Sturmian bounds for H₁₂¹¹⁺ as a hexagonal prism

Nuclei 1–6 (charge 1) are at height z = 0.6, 1.5 from the z axis, at azimuths 0°, 60°, …, 300°; nuclei 7–12 (charge 1) are at height z = −0.6, 1.5 from the z axis, at azimuths 0°, 60°, …, 300°. They are held fixed. An electron in ℝ³, at distances r₁, …, r₁₂ from them, has H = −½Δ − 1/r₁ − … − 1/r₁₂ in atomic units. We enclose its ground energy E.

Bounds are rounded outwards (lower ones down, upper ones up). Gaps come from the printed bounds.

The point group D₆h makes all 12 sites equivalent. The table gives the distances Rᵢⱼ, the potential of the other charges Zⱼ, and ⟨H⟩ (rounded up) in each nucleus's own 1s orbital. Distances, overlaps and matrices are shown rounded, but used unrounded.
site | to 1–12 | Σ Zⱼ/Rᵢⱼ | 1s energy
1 | 1.2, 1.5 (×2), 1.92 (×2), 2.60 (×2), 2.86 (×2), 3, 3.23 | 5.32 | −5.39
Site 1 gives E ≤ −5.39, and merging all 12 units of charge gives E ≥ −72.

In the inner product of −½Δ + k²/2, k/rᵢ = Σₙ Pᵢₙ/n, where Pᵢₙ projects on the n² Sturmians of shell n about site i (hydrogen orbitals, all with exponent k). So H ≥ −k²/2 exactly when K = Σ ZᵢPᵢₙ/n is at most k (Birman–Schwinger). Past shell N, replacing 1/n by 1/(N+1) raises K and gives a lower bound on E, while replacing it by 0 gives an upper bound. As Σₙ Pᵢₙ = 1, either leaves a finite matrix.

For N = 1, K ≤ 6 + ½Σ ZᵢPᵢ₁, and that sum's nonzero eigenvalues are those of Mᵢⱼ = S(Rᵢⱼ)Zⱼ, with the overlap S(R) = (1+kR)e^(−kR). For a positive v, the top one lies between the least and greatest (Mv)ᵢ/vᵢ (Collatz–Wielandt). At k = 6.6, S(1.2) = 0.0032, S(1.5) = 0.00055 and the rest are under 0.0005. Each row sums to 1 + 0.0032 + 2×0.00055 + …, which unrounded is at most 1.005. So K ≤ 6 + 1.005/2 ≤ 6.6, and E ≥ −21.78.
For the upper bound, K ≥ Σ ZᵢPᵢ₁. At k = 2, S(1.2) = 0.308, S(1.5) = 0.199, S(1.92) = 0.104, S(2.60) = 0.034, S(2.86) = 0.022, S(3) = 0.017 and S(3.23) = 0.012. Each row sums to 1 + 0.308 + 2×0.199 + 2×0.104 + 2×0.034 + 2×0.022 + 0.017 + 0.012, which unrounded is at least 2.056. So K reaches 2.056 ≥ 2, and E ≤ −2.

More shells, with k tuned, give these bounds in interval arithmetic. Only functions invariant under D₆h are needed, as the ground state is positive.
N | functions | tail 12/(N+1) | lower | upper | gap/(−E) | time
1 | 1 | 6 | −21.2 | −2.0 | 287% | 10 ms
2 | 4 | 4 | −11.1 | −3.3 | 117% | 9 ms
3 | 10 | 3 | −7.89 | −4.58 | 49% | 9 ms
4 | 20 | 12/5 | −7.00 | −5.63 | 20% | 10 ms
6 | 56 | 12/7 | −6.73 | −6.56 | 2.5% | 20 ms
8 | 120 | 4/3 | −6.705 | −6.677 | 0.42% | 30 ms
12 | 364 | 12/13 | −6.6975 | −6.6902 | 0.11% | 0.2 s
16 | 816 | 12/17 | −6.6960 | −6.6932 | 0.042% | 1.1 s
20 | 1540 | 4/7 | −6.6956 | −6.6940 | 0.024% | 4.8 s
From N = 12 to 20 the gap falls like N^−3.0. The upper bound passes site 1's −5.39 by N = 4. An uncertified Ritz calculation in 552 Gaussians gives −6.6949.

A cut only misprices the weight beyond it. Here, uncertified, are the N = 20 trial state's weights ⟨Pᵢₙ⟩ in percent, the Gaussians' ⟨1/rᵢ⟩ = −∂E/∂Zᵢ, and the same derivative of the N = 2 lower bound.
site | n=1 | 2 | 3 | 4 | 5 | 6 | n>6 | ⟨1/rᵢ⟩ | at N=2
1 | 4.3 | 12.3 | 21.9 | 24.8 | 19.4 | 11.3 | 6.0 | 0.621 | 1.76
So ⟨−½Δ⟩ ≈ −6.695 + 12×0.621 ≈ 0.76.

Multiplying every length by t, at N = 16, with the nuclear repulsion U ≥ 31.91/t:
t | E | gap/(−E) | E + U at least
0.25 | [−20.8403, −20.8383] | 0.0096% | 106
0.5 | [−12.1374, −12.1352] | 0.018% | 51.6
0.75 | [−8.6145, −8.6120] | 0.029% | 33.9
1 | [−6.6960, −6.6932] | 0.042% | 25.2
1.25 | [−5.4864, −5.4829] | 0.064% | 20.0
1.5 | [−4.6533, −4.6490] | 0.092% | 16.6
2 | [−3.5805, −3.5737] | 0.19% | 12.3
E rises with t (Lieb–Simon), so each row's lower bound holds out to the next, starting from −72 at t = 0. That keeps E + U above hydrogen's −0.5 for all t ≤ 2.